Ising model on the stacked triangular lattice, with J₁, J₂, J₃, J₅ and h

The infinite stacked triangular lattice consists of the integer points (x, y, z), with metric R² = x² + xy + y² + 2z². Each site has a spin σ = ±1, and H = Σ J σᵢσⱼ − Σ h σᵢ, counting each pair once, with couplings labelled by symmetry class.

class | R² | example | pairs per site
1 | 1 | (0,0,0) to (1,0,0) | 3
2 | 2 | (0,0,0) to (0,0,1) | 1
3 | 3 | (0,0,0) to (1,0,1), Δz = ±1 | 6
5 | 5 | (0,0,0) to (1,1,1) | 6

Bound the ground-state energy per site, E₀, for (J₁, J₂, J₃, J₅, h) = (3, 1, 1, 1, 2), (6, −3, −1, 1, 1), (3, 2, 2, 2, 41), (12, 7, 3, −2, 107), (5, 1, 2, 1, 67) and (4, 2, −1, −1, 11).

With spatial averages M = ⟨σ⟩ and C = ⟨σᵢσⱼ⟩, the energy per site is E = 3J₁C₁ + J₂C₂ + 6J₃C₃ + 6J₅C₅ − hM. An inequality that holds in every state of a small cluster can be averaged over all the cluster's symmetry images. That makes it a linear constraint on these moments in any configuration, periodic or not. Below, a, b, c, … are the values on a cluster's sites, in order, and brackets give the classes of their pairs. Each step adds a constraint that the last optimum violates, and minimizes E again. The steps were picked from a wider search, with the final certificate known.

For (3, 1, 1, 1, 2), E = −2M + 9C₁ + C₂ + 6C₃ + 6C₅. Term by term, E ≥ −24 at the moments (M, C₁, C₂, C₃, C₅) = (1, −1, −1, −1, −1).
On the pair a (0,0,0), b (0,0,1) [in class 2], L₁ = ⟨(1−a)(1−b)⟩ = 1 − 2M + C₂ ≥ 0. It was −2 at the last optimum; now linear programming gives E ≥ −22 at (1, −1, 1, −1, −1).
On (0,0,0), (1,0,1) [in class 3], L₂ = ⟨(1−a)(1−b)⟩ = 1 − 2M + C₃ ≥ 0. It was −2, but (0, −1, −1, −1, −1) still reaches −22.
On the triangle a (0,0,0), b (1,0,0), c (1,1,1) [ab in class 1; bc in 3; ac in 5], ⟨(a+b+c)²⟩ = 3 + 2C₁ + 2C₃ + 2C₅ ≥ 1, as the sum is odd, so L₃ = 1 + C₁ + C₃ + C₅ ≥ 0. It was −2; now E ≥ −10 at (1, −1, 1, 1, −1).
On (0,0,0), (1,0,0), (0,1,0) [all pairs in class 1], (a+b+c)² ≥ 1 gives L₄ = 1 + 3C₁ ≥ 0. It was −2; now E ≥ −8 at (2/3, −1/3, 1/3, 1/3, −1).
The certificate is E + 8 = L₁ + 6L₃ + L₄, in which no term is negative. From above, a search of periodic cells suggests σ = −1 only where 2x − 2y + 3z ≡ 0, 1, 2 mod 6 (6-site cell). Per cell 12 of 18, 6 of 6, 12 of 36 and 36 of 36 pairs are antiparallel, and the moments are (0, −1/3, −1, 1/3, −1), so E₀ = −8.
Relative to the ordering energy (a uniformly random configuration’s energy minus this one’s), 8, the gap went 200%, 175%, 175%, 25%, 0, and dropping one constraint reopens it to 17% (L₁), 100% (L₃) or 25% (L₄). The simpler choice of σ = −1 only where y ≡ 0 mod 2 (2-site cell) has moments (0, −1/3, 1, −1/3, −1/3), so the certificate's nonzero term is L₁ = 2, and it lies 2 above the lower bound.

For (6, −3, −1, 1, 1), E = −M + 18C₁ − 3C₂ − 6C₃ + 6C₅. With L₁ to L₄, E ≥ −22 at (1, −1/3, 1, 1, −1).
On (0,0,0), (1,1,1) [in class 5], L₅ = ⟨(1−a)(1−b)⟩ = 1 − 2M + C₅ ≥ 0. It was −2; now E ≥ −21 at (0, −1/3, 1, 1, −1).
On (0,0,0), (0,1,0), (1,0,1) [ab in 1; ac, bc in 3], (a+b−c)² ≥ 1 gives L₆ = 1 + C₁ − 2C₃ ≥ 0. It was −4/3; now E ≥ −17 at (0, −1/3, 1, 1/3, −1).
On (0,0,0), (1,0,0), (0,0,1) [ab in 1; ac in 2; bc in 3], (a+b−c)² ≥ 1 gives L₇ = 1 + C₁ − C₂ − C₃ ≥ 0. It was −2/3; now E ≥ −15 at (0, −1/3, 1/3, 1/3, −1).
On the tetrahedron a (0,0,1), b (0,0,0), c (2,−1,1), d (1,1,0) [ab in 2; bc, cd, da in 5], one of a = b, b ≠ c, c ≠ d, d ≠ a must fail. Their failure rates obey (1 − C₂)/2 + 3(1 + C₅)/2 ≥ 1, or L₈ = 2 − C₂ + 3C₅ ≥ 0. It was −4/3; now E ≥ −113/9 at (2/9, −1/3, 1/3, 1/3, −5/9).
On the tetrahedron a (0,0,0), b (1,0,0), c (0,1,0), d (0,0,1) [ab, ac, bc in 1; ad in 2; bd, cd in 3], ⟨(a+b+c−d−1)²⟩ = 5 − 4M + 6C₁ − 2C₂ − 4C₃ ≥ 1, so L₉ = 2 − 2M + 3C₁ − C₂ − 2C₃ ≥ 0. It was −4/9; now E ≥ −37/3 at (0, −1/3, 1/3, 1/3, −5/9).
On a (0,0,0), b (1,0,0), c (0,1,0), d (0,0,1), e (1,0,1) [ab, ac, bc, de in 1; ad, be in 2; ae, bd, cd, ce in 3], ⟨(a+b+c−d−e)²⟩ = 5 + 8C₁ − 4C₂ − 8C₃ ≥ 1, so L₁₀ = 1 + 2C₁ − C₂ − 2C₃ ≥ 0. It was −2/3; now E ≥ −106/9 at (1/9, −1/3, −1/3, 1/3, −7/9).
The certificate is E + 106/9 = (83/18)L₄ + (1/2)L₅ + (11/6)L₆ + (11/6)L₈ + (7/6)L₁₀. Take σ = −1 only at (0,0,0), (2,0,0), (0,1,0), (1,2,0), (0,0,1), (1,0,1), (2,1,1), (0,2,1), with periods (0,0,2), (3,0,0), (0,3,0) (18-site cell). Per cell 36 of 54, 12 of 18, 36 of 108 and 96 of 108 pairs are antiparallel, which matches the optimum, so E₀ = −106/9.
Relative to the ordering energy, 106/9, the gap went 87%, 78%, 44%, 27%, 6.6%, 4.7%, 0, and dropping one constraint reopens it to 27% (L₄), 1.9% (L₅), 10% (L₆), 10% (L₈) or 4.7% (L₁₀). For general couplings the multipliers are (18J₁ + 6J₂ + 18J₃ + 12J₅ − h)/18 on L₄, h/2 on L₅, (6J₂ − 18J₃ + 12J₅ − h)/6 on L₆, (12J₅ − h)/6 on L₈ and (h − 6J₂ − 12J₅)/6 on L₁₀. Varying J₂ alone, the proof holds for −29/6 ≤ J₂ ≤ −11/6. Above −11/6 the structure is beaten by σ = −1 only where 2x − 2y + 3z ≡ 0, 1, 2 mod 6 (6-site cell), with moments (0, −1/3, −1, 1/3, −1).

For (3, 2, 2, 2, 41), E = −41M + 9C₁ + 2C₂ + 12C₃ + 12C₅. With L₁ to L₁₀, E ≥ −76/3 at (1/3, −1/3, −1/3, −1/3, −1/3).
On the parallelogram a (0,0,0), b (0,1,0), c (1,0,1), d (1,1,1) [ab, cd in 1; ac, bc, bd in 3; ad in 5], ⟨(a+b+c+d−1)²⟩ = 5 − 8M + 4C₁ + 6C₃ + 2C₅ ≥ 1, so L₁₁ = 2 − 4M + 2C₁ + 3C₃ + C₅ ≥ 0. It was −4/3; now E ≥ −21 at (4/7, −1/7, 1/7, 1/7, 1/7).
On (0,0,0), (1,0,0) [in class 1], L₁₂ = ⟨(1−a)(1−b)⟩ = 1 − 2M + C₁ ≥ 0. It was −2/7; now E ≥ −41/2 at (1/2, 0, 0, 0, 0).
On a (0,0,0), b (1,0,0), c (0,1,0), d (1,0,1), e (1,1,1) [ab, ac, bc, de in 1; bd in 2; ad, be, cd, ce in 3; ae in 5], ⟨(a+b+c+d+e−2)²⟩ = 9 − 20M + 8C₁ + 2C₂ + 8C₃ + 2C₅ ≥ 1, so L₁₃ = 4 − 10M + 4C₁ + C₂ + 4C₃ + C₅ ≥ 0. It was −1; now E ≥ −58/3 at (1/3, 1/3, −1/3, −1/3, −1/3).
The certificate is E + 58/3 = (5/6)L₁ + (5/6)L₂ + (26/3)L₅ + (13/6)L₁₁ + (7/6)L₁₃. Take σ = −1 only where 2x − 2y + 3z ≡ 0, 2 mod 6 (6-site cell). Per cell 6 of 18, 4 of 6, 24 of 36 and 24 of 36 pairs are antiparallel, which matches the optimum, so E₀ = −58/3.
Relative to the ordering energy, 58/3, the gap went 31%, 8.6%, 6.0%, 0, and dropping one constraint reopens it to 2.2% (L₁), 3.4% (L₂), 34% (L₅), 6.4% (L₁₁) or 6.0% (L₁₃). As C₃ = −1/3 + (1/3)L₁ + (1/3)L₂ − (1/3)L₅ + (2/3)L₁₁ − (1/3)L₁₃, any configuration within ε of E₀ has −1/3 − (2/7)ε ≤ C₃ ≤ −1/3 + (2/5)ε.

For (12, 7, 3, −2, 107), E = −107M + 36C₁ + 7C₂ + 18C₃ − 12C₅. With L₁ to L₁₃, E ≥ −131/2 at (1/2, 0, 0, 0, 1).
On the tetrahedron a (0,0,0), b (2,−1,1), c (1,1,0), d (0,0,1) [da in 2; ab, bc, cd in 5], one of a = b, b = c, c = d, d ≠ a must fail. Their failure rates obey 3(1 − C₅)/2 + (1 + C₂)/2 ≥ 1, or L₁₄ = 2 + C₂ − 3C₅ ≥ 0. It was −1; now E ≥ −796/13 at (7/13, 1/13, 1/13, 1/13, 9/13).
On the sites of L₁₀, ⟨(a+b+c+d+e−2)²⟩ = 9 − 20M + 8C₁ + 4C₂ + 8C₃ ≥ 1, so L₁₅ = 2 − 5M + 2C₁ + C₂ + 2C₃ ≥ 0. It was −4/13; now E ≥ −304/5 at (3/5, 1/5, 1/5, 1/5, 11/15).
On a (0,0,0), b (1,0,0), c (0,1,0), d (0,0,1), e (1,0,1), f (0,1,1) [ab, ac, bc, de, df, ef in 1; ad, be, cf in 2; ae, af, bd, bf, cd, ce in 3], ⟨(a+b+c+d+e+f−3)²⟩ = 15 − 36M + 12C₁ + 6C₂ + 12C₃ ≥ 1, so L₁₆ = 7 − 18M + 6C₁ + 3C₂ + 6C₃ ≥ 0. It was −4/5; now E ≥ −181/3 at (2/3, 1/3, 1/3, 1/3, 7/9).
The certificate is E + 181/3 = (5/4)L₁ + (29/2)L₂ + (65/2)L₁₂ + 4L₁₄ + (7/12)L₁₆. Take σ = −1 only where x − y + 3z ≡ 0 mod 6 (6-site cell). Per cell 6 of 18, 2 of 6, 12 of 36 and 4 of 36 pairs are antiparallel, which matches the optimum, so E₀ = −181/3.
Relative to the ordering energy, 181/3, the gap went 8.6%, 1.5%, 0.77%, 0, and dropping one constraint reopens it to 1.4% (L₁), 16% (L₂), 9.0% (L₁₂), 4.4% (L₁₄) or 0.77% (L₁₆). For general couplings the multipliers are (2J₂ + 4J₅ + h − 6J₁ − 12J₃)/4 on L₁, (h − 6J₁ − 2J₂ − 4J₅)/2 on L₂, (h − 2J₂ − 12J₃ − 4J₅)/2 on L₁₂, −2J₅ on L₁₄ and (6J₁ + 2J₂ + 12J₃ + 4J₅ − h)/12 on L₁₆. Varying h alone, the proof holds for 102 ≤ h ≤ 114. Below 102 the structure is beaten by σ = −1 only where x − y ≡ 0 mod 3 (3-site cell), with moments (1/3, −1/3, 1, −1/3, 1). Above 114 it is beaten by σ = +1 everywhere, with moments (1, 1, 1, 1, 1).

For (5, 1, 2, 1, 67), E = −67M + 15C₁ + C₂ + 12C₃ + 6C₅. With L₁ to L₁₆, E ≥ −100/3 at (2/3, 1/3, 1/3, 1/3, 1/3).
The certificate is E + 100/3 = (3/4)L₁ + (23/2)L₂ + 6L₅ + (29/2)L₁₂ + (1/12)L₁₆. Take σ = −1 only where 2x − 2y + 3z ≡ 0 mod 6 (6-site cell). Per cell 6 of 18, 2 of 6, 12 of 36 and 12 of 36 pairs are antiparallel, which matches the optimum, so E₀ = −100/3.
Relative to the ordering energy, 100/3, dropping one constraint reopens the gap to 1.5% (L₁), 23% (L₂), 23% (L₅), 7.3% (L₁₂) or 0.20% (L₁₆). The simpler choice of σ = +1 everywhere has moments (1, 1, 1, 1, 1), so the certificate's nonzero term is L₁₆ = 4, and it lies (1/12)·4 = 1/3 above the lower bound.

For (4, 2, −1, −1, 11), E = −11M + 12C₁ + 2C₂ − 6C₃ − 6C₅. With L₁ to L₁₆, E ≥ −41/3 at (1/3, −1/3, −1/3, 1/3, 5/9).
On the sites of L₃, (a+b−c)² ≥ 1 gives L₁₇ = 1 + C₁ − C₃ − C₅ ≥ 0. It was −2/9; now E ≥ −37/3 at (1/3, −1/3, −1/3, 1/3, 1/3).
On the tetrahedron a (0,0,0), b (1,0,0), c (0,1,0), d (1,1,1) [ab, ac, bc in 1; bd, cd in 3; ad in 5], ⟨(a+b+c−d−1)²⟩ = 5 − 4M + 6C₁ − 4C₃ − 2C₅ ≥ 1, so L₁₈ = 2 − 2M + 3C₁ − 2C₃ − C₅ ≥ 0. It was −2/3; now E ≥ −179/17 at (3/17, −1/3, −11/17, 5/51, 23/51).
On a (2,−1,0), b (0,0,0), c (1,0,0), d (1,1,0), e (0,0,1), f (1,0,1), g (1,1,1), add these lines, whose means follow the arrows:
  −(b + d + e + g) − 2(c + f) → −8M
  2(ac + ef + fg) + bc + cd → 8C₁
  be + dg → 2C₂
  −(ce + cg) − 2af → −4C₃
  −(bg + de) − 2(ae + ag) → −6C₅
Over 2⁷ states the least sum is −8, so L₁₉ = 4 − 4M + 4C₁ + C₂ − 2C₃ − 3C₅ ≥ 0. It was −4/17; now E ≥ −51/5 at (1/5, −1/3, −3/5, 2/15, 1/3).
On a (1,0,0), b (2,0,0), c (0,1,0), d (1,1,0), e (0,2,0), f (0,0,1), g (1,0,1), k (0,1,1), add:
  −(b + d + e + f + g + k) − 2(a + c) → −10M
  ab + ac + ad + bd + cd + ce + de + fg + fk + gk → 10C₁
  ag + ck → 2C₂
  −(dg + dk) → −2C₃
  −(bk + df + eg) → −3C₅
Over 2⁸ states the least sum is −7, so L₂₀ = 7 − 10M + 10C₁ + 2C₂ − 2C₃ − 3C₅ ≥ 0. It was −4/5; now E ≥ −10 at (4/9, −1/27, −1/9, 7/27, 13/27).
The certificate is E + 10 = (1/4)L₁ + (3/2)L₁₈ + (5/4)L₁₉ + (1/4)L₂₀. Take σ = −1 only where y + z ≡ 0 mod 2 (2-site cell). Per cell 4 of 6, 2 of 2, 4 of 12 and 4 of 12 pairs are antiparallel, and the moments are (0, −1/3, −1, 1/3, 1/3), so E₀ = −10.
Relative to the ordering energy, 10, the gap went 37%, 23%, 5.3%, 2.0%, 0, and dropping one constraint reopens it to 1.7% (L₁), 5.0% (L₁₈), 3.3% (L₁₉) or 2.0% (L₂₀). The simpler choice of σ = +1 everywhere has moments (1, 1, 1, 1, 1), so the certificate's nonzero term is L₂₀ = 4, and it lies (1/4)·4 = 1 above the lower bound.

The searches whose results were kept took 2 s.